Two unequal rooms joined by two doors

The hard box 0 < x < 13, 0 < y < 8 has a thin hard wall at x = 7, open for 1 < y < 2 and 3 < y < 7. Bound the lowest levels of the continuum −∇².

Bounds, including those on the lowest level's shift, are rounded outwards (lower ones down, upper ones up). Gaps, percentages and the shift come from the printed numbers.

Without the wall, the first levels are 233π²/10816 = 0.2126 and 425π²/10816 = 0.3878. With the doors shut, the first is 113π²/3136 = 0.355633. At energy E, the mode sin qy with q = mπ/8 has κ = √(q² − E), and with unit value at the wall and zero at both ends, its slope drops there by D = κ(coth 7κ + coth 6κ).

Weinstein's method lowers the levels by relaxing ψ = 0 on the wall to the single condition ∫gψ dy = 0. Take g = 1 on (0, 0.75), 3 on (0.75, 1), 6 on (2, 2.25), 4 on (2.25, 2.75), 12 on (2.75, 3), 8 on (7, 7.25) and 1 on (7.25, 8), so that G = ∫g sin qy dy = [1 + 2 cos(3q/4) − 3 cos(q) + 6 cos(2q) − 2 cos(9q/4) + 8 cos(11q/4) − 12 cos(3q) + 8 cos(7q) − 7 cos(29q/4) − cos(8q)]/q. At E = 0.287:

m | κ | D | G | G²/D ≤
1 | 0.3644i | −0.8010 | 6.6275 | −54.83
2 | 0.57433 | 1.1502 | 4.8499 | 20.45
3 | 1.049 | 2.098 | 3.519 | 5.91
4 | 1.4766 | 2.953 | −5.811 | 11.44
5 | 1.889 | 3.778 | −1.315 | 0.46
6 | 2.2945 | 4.589 | −1.829 | 0.73
7 | 2.696 | 5.392 | 6.216 | 7.17
8 | 3.0956 | 6.191 | 3.013 | 1.47
9 | 3.4935 | 6.987 | 1.585 | 0.36
10 | 3.8903 | 7.781 | −1.7863 | 0.42

The later terms add at most 6.06, for a total of at most −0.36. A negative total means that the constraint removes the one level below E, so λ₁ ≥ 0.287. From above, let ψ solve −∇²ψ = Eψ in each room. Across the doors it is piecewise linear, with 0 at the ends and 1 at 1.5, 4 at 3.5, 6 at 5 and 3 at 6.5. Its transform is F = [−2 sin(q) + 4 sin(3q/2) − 2 sin(2q) − 8 sin(3q) + 20/3 sin(7q/2) + 10/3 sin(5q) + 4 sin(13q/2) − 6 sin(7q)]/q². At E = 0.295:

m | κ | D | F | F²D ≤
1 | 0.375217i | −0.9666 | 14.240 | −196.0
2 | 0.5673 | 1.136 | −7.513 | 64.2
3 | 1.0454 | 2.091 | −3.398 | 24.2
4 | 1.474 | 2.948 | 4.304 | 54.7
5 | 1.887 | 3.774 | 0.278 | 0.3
6 | 2.2927 | 4.585 | 0.536 | 1.4
7 | 2.6947 | 5.389 | −1.841 | 18.3
8 | 3.0943 | 6.189 | −0.675 | 2.9
9 | 3.4923 | 6.985 | −0.160 | 0.2
10 | 3.889 | 7.778 | 0.606 | 2.9

The later terms add at most 24.1, for a total of at most −2.8. This has the sign of ∫|∇ψ|² − Eψ², so λ₁ ≤ 0.295. With several functions of each kind the sums become matrices, whose negative eigenvalues count the levels. The first row below starts afresh, with a constant g on each piece of wall and a single hat function in each door, and later rows subdivide these, most finely near the wall's tips.

functions g, ψ | λ₁ | λ₂ | λ₃ | λ₄ | λ₁'s gap/shift | time
3, 2 | 0.282 to 0.308 | 0.3935 to 0.3983 | 0.702 to 0.742 | 0.820 to 0.835 | 39% | 0.1 s
10, 8 | 0.2874 to 0.2926 | 0.3943 to 0.3952 | 0.7129 to 0.7200 | 0.8226 to 0.8260 | 7.9% | 0.1 s
20, 18 | 0.2889 to 0.2902 | 0.3945 to 0.3948 | 0.7148 to 0.7165 | 0.8235 to 0.8244 | 2.0% | 0.3 s
44, 38 | 0.28946 to 0.28959 | 0.3946 to 0.3947 | 0.7154 to 0.7156 | 0.8239 to 0.8240 | 0.20% | 0.7 s

The shift of λ₁ from the shut room is 0.06604 to 0.06618, and the table divides by the first. That is 46% of what removing the wall would give, with 63% of it open.